Seven quantum particles joined as a network of 15 bonds: bounds from springs

Seven distinguishable particles of mass 1 move in the three-dimensional continuum at zero total momentum. They are bonded along 12, 14, 15, 17, 24, 25, 27, 35, 36, 37, 46, 47, 56, 57, 67, and H = Σpᵢ²/2mᵢ + Σ_bonds v(r), with ħ = 1. Bound the ground-state energy E for v = −1/r and v = r⁶.

Bounds are rounded outwards (lower ones down, upper ones up), and the constants in their formulas in the safe direction. Percentages come from the printed numbers.

If the kinetic energy is at least Σap², with each p conjugate to its bond, then E is at least the sum of the lowest levels e(a) of ap² + v. The naive split divides each particle's 1/2m equally among its bonds. Any springs kr²/2 on the bonds give a split that wastes nothing: if their ground state has ⟨r²⟩ = (3/2)D on a bond, then a = kD²/2 and p = Σₗ⟨rₗ·r⟩pₗ/⟨r²⟩ (optimized Hall–Post). In the tables D, a and e are rounded down in turn, and sums count each bond of a row. For k = 1 the normal modes' z = ω² solve (z − 4)(z − 5)²(z − 7)(z² − 9z + 16) = 0, and are 2.44, 4, 5, 5, 6.56, 7, so Σω = ΣD ≈ 13.24.
bonds | naive a | D | a
12 | 1/8 + 1/8 = 1/4 | 0.89442 | 0.39999
14, 24 | 1/8 + 1/8 = 1/4 | 0.90747 | 0.41175
15, 25 | 1/8 + 1/10 = 9/40 | 0.88111 | 0.38817
17, 27 | 1/8 + 1/12 = 5/24 | 0.84265 | 0.35502
35 | 1/6 + 1/10 = 4/15 | 0.93228 | 0.43457
36 | 1/6 + 1/8 = 7/24 | 0.95863 | 0.45948
37 | 1/6 + 1/12 = 1/4 | 0.91275 | 0.41655
46 | 1/8 + 1/8 = 1/4 | 0.93228 | 0.43457
47 | 1/8 + 1/12 = 5/24 | 0.84069 | 0.35337
56 | 1/10 + 1/8 = 9/40 | 0.87522 | 0.38300
57 | 1/10 + 1/12 = 11/60 | 0.79148 | 0.31322
67 | 1/8 + 1/12 = 5/24 | 0.84069 | 0.35337

For v = −1/r, scaling gives e(a) = −0.25/a. The best springs obey k ∝ 1/D^(3/2), solved by iteration (0.06 s) and rounded.
bond | naive e | e at k = 1 | tuned k | D | a | e
12 | −1.0000 | −0.6251 | 0.79 | 0.9925 | 0.3890 | −0.6427
14 (×2) | −1.0000 | −0.6072 | 0.76 | 1.0201 | 0.3954 | −0.6323
15 (×2) | −1.1112 | −0.6441 | 0.82 | 0.9692 | 0.3851 | −0.6492
17 (×2) | −1.2000 | −0.7042 | 0.9 | 0.9108 | 0.3733 | −0.6698
35 | −0.9375 | −0.5753 | 0.68 | 1.0988 | 0.4105 | −0.6091
36 | −0.8572 | −0.5441 | 0.63 | 1.1530 | 0.4187 | −0.5971
37 | −1.0000 | −0.6002 | 0.71 | 1.0653 | 0.4028 | −0.6207
46 | −1.0000 | −0.5753 | 0.71 | 1.0685 | 0.4053 | −0.6169
47 | −1.2000 | −0.7075 | 0.88 | 0.9231 | 0.3749 | −0.6669
56 | −1.1112 | −0.6528 | 0.8 | 0.9855 | 0.3884 | −0.6437
57 | −1.3637 | −0.7982 | 1 | 0.8482 | 0.3597 | −0.6951
67 | −1.2000 | −0.7075 | 0.87 | 0.9329 | 0.3785 | −0.6606
Summing over bonds gives E ≥ −16.2920 (naive), −9.6970 (k = 1) and −9.6554 (tuned k). Parabolas α + 0.234 kr²/2 that touch v lie above it, so envelope theory gives Σα + (3/2)Σω ≤ −12.8618 + 17.7200 × √0.234, and E ≤ −4.2900. A Gaussian with variances sD has ⟨H⟩ ≤ 4.4300/s − 12.049/√s, so E ≤ −8.1929 at s = 0.541. Write it as exp(−ρ²/4s). Any function of this hyperradius ρ sees at most −0.98445∇² − 48.954/ρ in 18 dimensions, the operator that reproduces those terms, so E ≤ −8.4233.
Thus −9.6554 ≤ E ≤ −8.4233. Relative to the best upper bound, the three splits fall short by 93%, 15% and 15%, and the envelope misses by 49%. Tuning the springs closes 3% of the gap left at k = 1.

For v = r⁶, scaling gives e(a) ≥ 4.33859 a^(3/4). The best springs obey k ∝ D², solved by iteration (0.07 s) and rounded.
bond | naive e | e at k = 1 | tuned k | D | a | e
12 | 1.533 | 2.1821 | 0.92 | 0.93864 | 0.40528 | 2.2037
14 (×2) | 1.533 | 2.2300 | 0.94 | 0.94754 | 0.42198 | 2.2715
15 (×2) | 1.417 | 2.1336 | 0.91 | 0.93024 | 0.39373 | 2.1564
17 (×2) | 1.337 | 1.9954 | 0.85 | 0.90208 | 0.34584 | 1.9566
35 | 1.609 | 2.3221 | 0.97 | 0.96130 | 0.44818 | 2.3765
36 | 1.721 | 2.4212 | 1 | 0.97906 | 0.47927 | 2.4991
37 | 1.533 | 2.2495 | 0.94 | 0.94958 | 0.42380 | 2.2788
46 | 1.533 | 2.3221 | 0.97 | 0.96750 | 0.45398 | 2.3995
47 | 1.337 | 1.9884 | 0.84 | 0.89612 | 0.33727 | 1.9201
56 | 1.417 | 2.1122 | 0.89 | 0.92110 | 0.37754 | 2.0896
57 | 1.215 | 1.8165 | 0.77 | 0.85590 | 0.28203 | 1.6790
67 | 1.337 | 1.9884 | 0.84 | 0.89501 | 0.33643 | 1.9165
Summing over bonds gives E ≥ 21.809 (naive), 32.1205 (k = 1) and 32.1318 (tuned k). Parabolas α + 3.59 kr²/2 that touch v lie below it, so envelope theory gives Σα + (3/2)Σω ≥ −11.928 + 18.896 × √3.59, and E ≥ 23.874. A Gaussian with variances sD has ⟨H⟩ ≤ 4.7241/s + 1264.3 s³, so E ≤ 33.530 at s = 0.188. Functions of its hyperradius see at most −1.0498∇² + 0.15964 ρ⁶ in 18 dimensions, so E ≤ 33.124.
Thus 32.1318 ≤ E ≤ 33.124. Relative to the best upper bound, the three splits fall short by 34%, 3.0% and 3.0%, and the envelope misses by 28%. Tuning the springs closes 1% of the gap left at k = 1.